Moment hierarchy for a compass-type model on the triangle-decorated NbO net, K = (−1, −1, −1)

Spins 1/2 with Pauli matrices σ = (X, Y, Z) sit on the infinite NbO net with an extra site joined to both ends of every bond. Its 3D cell has nine sites (A1 to A3, B1 to B6), and A2(1,1,0) is A2 shifted by (1,1,0) cells. Each cell's 18 bonds form three symmetry classes:
class 1, K₁ = −1: x-bonds A1–A2, A1–A2(1,1,0), A1–A3(1,0,0), A1–A3(0,0,−1), A2–A3, A2–A3(0,−1,−1) (original bonds, making a connected net)
class 2, K₂ = −1: x-bonds A1–B1, A1–B3, A2–B5(0,−1,−1), A2–B6(−1,−1,0), A3–B2(−1,0,0), A3–B4 (making three-site paths)
class 3, K₃ = −1: y-bonds A1–B2, A2–B3, A3–B5; z-bonds A1–B6, A2–B4, A3–B1(0,0,1) (making three-site paths)
H = Σ K σᵞᵢσᵞⱼ counts each bond once. Here γ is the bond's own axis. Bound the ground-state energy per site, e.

Bounds and proved ranges are rounded outwards (lower ends down, upper ends up). Gaps and percentages come from the printed numbers.

Let k₁, k₂, k₃ be the means of ⟨σᵞσᵞ⟩ over each class. Then e = −(2/3)k₁ − (2/3)k₂ − (2/3)k₃. A symmetry that permutes the bonds' axes permutes X, Y and Z with them, by a rotation that includes time reversal if the permutation is odd. Squares give a first bound. Products are symmetrized, so that anticommuting strings cancel, and a string outside H is bounded by ±1.
Call A1 site 0 and A2, A3(1,0,0), A3(0,0,−1), A2(1,1,0), B1, B3, B2, B6 sites 1 to 8, with T₁ = X₀X₁+X₀X₂+X₀X₃+X₀X₄, T₂ = X₀X₅+X₀X₆ and T₃ = Y₀Y₇+Z₀Z₈. For V = −4.1 + 0.5 T₁ + T₂ + T₃,
  0 ≤ V² = 16.81 − 4.1 T₁ − 8.2 T₂ − 8.2 T₃ + 0.25 T₁² + T₁T₂ + T₁T₃ + T₂² + 2T₂T₃ + T₃².
On average T₁ = 4k₁, T₂ = 2k₂, T₃ = 2k₃, T₁² ≤ 16, T₁T₂ ≤ 8, T₁T₃ = 0, T₂² ≤ 4, T₂T₃ = 0 and T₃² = 2, so −16.4 k₁ − 16.4 k₂ − 16.4 k₃ ≥ −34.81.
Multiplying by 0.04065 gives e ≥ −1.41503 + R, with the remainder R = −0.000007 k₁ − 0.000007 k₂ − 0.000007 k₃ (rounded away from zero). Since k₁ ≤ 1, k₂ ≤ 1 and k₃ ≤ 1, R ≥ −0.00003. So e ≥ −1.4151.

Any state bounds e from above. These repeat a unit along the given cell vectors, perhaps with commuting or disjoint gates on top, so that interval arithmetic can evaluate them on the infinite lattice.
optimized unit | repeated by | e ≤
nine unentangled spins | (1,0,0) (0,1,0) (0,0,1) | −1.3333
nine spins with 18 commuting gates exp(−iθSᶻSᶻ), one a bond, in local axes | (1,0,0) (0,1,0) (0,0,1) | −1.3808
one 16-site and two 1-site clusters | (1,1,0) (1,0,1) (0,1,1) | −1.3650
one 16-site and two 1-site clusters joined by three 4-site gates | (1,1,0) (1,0,1) (0,1,1) | −1.3809

The matrix ⟨P†Q⟩ over any list of operators is positive semidefinite in every state. A ground state averaged over symmetries keeps its energy, so entries can be equated under translations and 6 point operations, and many vanish or coincide by spin symmetries and time reversal. Optimizing over the remaining entries, or moments, is a semidefinite program, whose dual certificate is verified in interval arithmetic. Lists are centred on A1 and B1, with 1 included, and reach is the sum of an operator's sites' distances from the centre, in bonds. For example, with A1, A2, B1, B2 as sites 0 to 3, the matrix's real part includes
P \ Q | X₀ | X₁ | X₂ | iZ₀Y₃
X₀ | 1 | k₁ | k₂ | k₃
X₁ | k₁ | 1 | ⟨X₁X₂⟩ | 0
X₂ | k₂ | ⟨X₁X₂⟩ | 1 | 0
iZ₀Y₃ | k₃ | 0 | 0 | 1

rung | operators added (how many at each centre) | moments | e ≥ | relative gap to −1.3809 | uncertified k₁, k₂, k₃ | seconds
1 | X, Y, Z to reach 1 (27+9); H's own bond strings to reach 1 (8+2) | 20 | −1.4143 | 2.4% | 0.94, 0.94, 0.24 | <0.1
2 | X, Y, Z to reach 2 (99+45); H's own bond strings to reach 2 (12+3) | 150 | −1.4143 | 2.4% | 0.94, 0.94, 0.24 | <0.1
3 | other Pauli strings on bonds to reach 3 (288+120) | 379 | −1.3857 | 0.35% | 0.96, 0.97, 0.16 | 0.1
4 | products of spins two steps apart to reach 2 (432+108) | 1355 | −1.3823 | 0.10% | 0.96, 0.97, 0.15 | 1
5 | three-spin products to reach 2 (756+27) | 1355 | −1.3811 | 0.014% | 0.96, 0.97, 0.14 | 2
6 | H's own bond strings to reach 3 (36+15); other Pauli strings on bonds to reach 4 (384+168); products of spins two steps apart to reach 3 (648+216); three-spin products to reach 3 (1404+351) | 4022 | −1.3811 | 0.014% | 0.96, 0.97, 0.14 | 24
Three-spin products live on connected triples.

Starting from rung 5's −1.3811, each group of operators is either dropped or extended by one shell, and the extensions' gains were used to choose rung 6:
operators | e ≥ if dropped | next reach (how many) | moments | e ≥ if extended
X, Y, Z | −1.3811 | not run | – | –
H's own bond strings | −1.3811 | 3 (36+15) | 2016 | −1.3811
other Pauli strings on bonds | −1.3813 | 4 (384+168) | 1827 | −1.3811
products of spins two steps apart | −1.3811 | 3 (648+216) | 2497 | −1.3811
three-spin products | −1.3823 | 3 (1404+351) | 2016 | −1.3811

Rung 5 raises the −1.4151 worked out above to −1.3811, with a separate certificate that isn't printed. So −1.3811 ≤ e ≤ −1.3809. Minimizing and maximizing a mean under rung 5 and e ≤ −1.3809 bounds it too.
symmetry-averaged mean | rung 6, uncertified | best trial state | proved range
k₁ | 0.959 | 0.959 | 0.953 to 0.964
k₂ | 0.969 | 0.969 | 0.965 to 0.973
k₃ | 0.143 | 0.143 | 0.135 to 0.153

At other values of K₃, rung 5 and a state with commuting gates, its repeating unit and angles chosen afresh for each row, give these bounds, beside the rung's uncertified means:
K₃ | e ≥ | e ≤ | relative gap | k₁ | k₂ | k₃
−1.75 | −1.4806 | −1.4781 | 0.17% | 0.87 | 0.90 | 0.26
−1.5 | −1.4412 | −1.4399 | 0.090% | 0.91 | 0.93 | 0.22
−1.25 | −1.4081 | −1.4074 | 0.050% | 0.94 | 0.95 | 0.18
−0.75 | −1.3602 | −1.3600 | 0.015% | 0.98 | 0.98 | 0.11
−0.5 | −1.3453 | −1.3452 | 0.0074% | 0.99 | 0.99 | 0.07
0 | −1.3334 | −1.3333 | 0.0075% | 1.00 | 1.00 | 0.00